Cutting an 11-site piece of the triangular lattice into fragments: lower bounds in the Hubbard model

The sites, with one orbital each, lie on a triangular grid:

       1
 2   3   4   5
   6       7   8   9
                10  11

The 16 nearest-neighbour bonds are 2–3–4–5, 7–8–9–10–11, 1–3, 1–4, 2–6, 3–6, 4–7, 5–7, 5–8, 8–10 and 9–11. The Hamiltonian is H = −t Σ hᵢⱼ + Σ εᵢnᵢ + U Σ nᵢ↑nᵢ↓, where hᵢⱼ = Σσ (c†ᵢσ cⱼσ + h.c.) hops along a bond. Here t = −1 and U = 8, so energies are in units of |t|. The site energy εᵢ is −2 on site 3, and 0 elsewhere.

We bound E₀, the lowest energy of this finite lattice model with six electrons, using interacting pieces of at most five sites.

Bounds are rounded outwards (lower ones down, upper ones up, after a tiny safety margin that can shift even round values), unless marked “about”. Gaps and percentages come from the printed numbers.

From above, the best determinant found, with Sᶻ = 3, gives −9.361 and a Lanczos vector of spin 2 over 27,225 determinants gives E₀ ≤ −9.424, with a hopping energy of −8.04. For a lower bound, put xᵢ = nᵢ − 1 and qᵢ = xᵢ²/2. Since Σxᵢ = −5, the on-site terms equal 8Σqᵢ − 2x₃ − 22, and any multiple μ(Σxᵢ + 5) can be subtracted. If H is cut into pieces, E₀ is at least the sum of their lowest eigenvalues, each taken over all electron numbers N and spins S (Anderson's bound).

Start with the bonds. Each term is shared equally among those of the 16 pieces that contain it. Here μ = −4.8, which leaves a constant of 2. Like pieces share a row.

piece | how many | N, S | energy ≥
h₁₃ + 4q₁ + 2q₃ + 2.4x₁ + 0.7x₃ | 3 | 2, 0 | −1.156
h₁₄ + 4q₁ + 2q₄ + 2.4x₁ + 1.2x₄ | 1 | 1, 1/2 | −1.305
h₂₆ + 4(q₂ + q₆) + 2.4(x₂ + x₆) | 1 | 1, 1/2 | −1.401
h₃₄ + 2(q₃ + q₄) + 0.7x₃ + 1.2x₄ | 1 | 2, 0 | −1.258
h₄₅ + 2q₄ + (8/3)q₅ + 1.2x₄ + 1.6x₅ | 6 | 1, 1/2 | −1.234
h₅₇ + (8/3)(q₅ + q₇) + 1.6(x₅ + x₇) | 2 | 1, 1/2 | −1.267
h₉,₁₁ + (8/3)q₉ + 4q₁₁ + 1.6x₉ + 2.4x₁₁ | 2 | 1, 1/2 | −1.336

So E₀ ≥ 2 − 3×1.156 − 1.305 − 1.401 − 1.258 − 6×1.234 − 2×1.267 − 2×1.336 = −18.042. The pieces' ground states disagree: ⟨q₁⟩ is 0.140 in {1, 3} but 0.275 in {1, 4} (the symmetry-averaged trial state has 0.307). Moving a little of a term to the piece where it contributes the higher energy raises the sum.

The next table tunes the shares, then adds a free-electron piece that spans the whole graph (its minimum is −Σ|one-electron levels|), and then lets overlapping pieces trade terms Sᵢ·Sⱼ, xᵢxⱼ and longer hops that cancel in the sum. Each entry has its own tuned μ. A piece that lies inside a larger one is dropped.

pieces | how many | sites in each | equal | tuned | free piece | trades | gap/hopping energy | seconds
bonds | 16 | 2 | −17.951 | −17.635 | −11.180 | −11.180 | 22% | 1.4
stars (a site and its neighbours) | 5 | 4–5 | −10.718 | −9.960 | −9.960 | −9.850 | 5.3% | 2.8
connected triples | 22 | 3 | −14.523 | −11.018 | −10.717 | −10.422 | 12% | 3.1
triangles | 6 | 3 | −11.062 | −11.022 | −10.718 | −10.714 | 16% | 1.2
connected sets of four | 30 | 4 | −13.667 | −10.373 | −10.324 | −9.999 | 7.2% | 6.7
fused triangles (joined in pairs where they share a bond) | 4 | 3–4 | −10.691 | −10.627 | −10.536 | −10.525 | 14% | 0.6

For the stars, the three steps remove 59%, 0% and 9% of the equal shares' gap. The connected triples end above the fused triangles, although the latter have up to four sites. Without the free piece, the tuned bonds do worse than simply dropping U, which gives about −12.72.

Here is a whole certificate on the stars, with the shares from the column “tuned” rounded. Here μ = −4.6, which leaves a constant of 1. A piece's slack is its mean in the trial state less its bound.

piece | copies | N, S | energy ≥ | slack
0.75h₁₃ + 0.3h₁₄ + h₂₃ + h₂₆ + h₃₆ + 0.6h₃₄ + 1.8q₁ + 8(q₂ + q₆) + 7.05q₃ + 1.25x₁ + 4.6(x₂ + x₆) + 2.1x₃ + 0.25x₄ | 1 | 4, 1 | −3.047 | 0.022
0.25(h₁₃ + h₅₇) + 0.7h₁₄ + 0.4h₃₄ + 0.6(h₄₅ + h₄₇) + 6.2q₁ + 0.95q₃ + 6.05q₄ + 1.8(q₅ + q₇) + 3.35(x₁ + x₄) + 0.5x₃ + 1.15(x₅ + x₇) | 1 | 2, 1 or 3, 3/2 | −2.018 | 0.119
0.4(h₄₅ + h₄₇) + 0.5h₅₇ + 0.35(h₅₈ + h₇₈) + 1.95q₄ + 3.1(q₅ + q₇) + 1.15q₈ + x₄ + 1.8(x₅ + x₇) + 0.7x₈ | 1 | 2, 1 | −1.320 | 0.128
0.25h₅₇ + 0.65(h₅₈ + h₇₈) + 0.55(h₈₉ + h₈,₁₀) + 0.2h₉,₁₀ + 3.1(q₅ + q₇) + 5.25q₈ + 4.9(q₉ + q₁₀) + 1.65(x₅ + x₇) + 3x₈ + 2.5(x₉ + x₁₀) | 1 | 3, 1/2 | −1.840 | 0.233
0.45(h₈₉ + h₈,₁₀) + 0.8h₉,₁₀ + h₉,₁₁ + h₁₀,₁₁ + 1.6q₈ + 3.1(q₉ + q₁₀) + 8q₁₁ + 0.9x₈ + 2.1(x₉ + x₁₀) + 4.6x₁₁ | 1 | 2, 0 | −2.777 | 0.075

So E₀ ≥ 1 − 3.047 − 2.018 − 1.320 − 1.840 − 2.777 = −10.002. The slacks add up to 0.577, which is this certificate's gap up to rounding, and 40% of that lies in the piece on {5, 7, 8, 9, 10}. The best entry in the table of all the cuts gives −9.850 ≤ E₀ ≤ −9.424.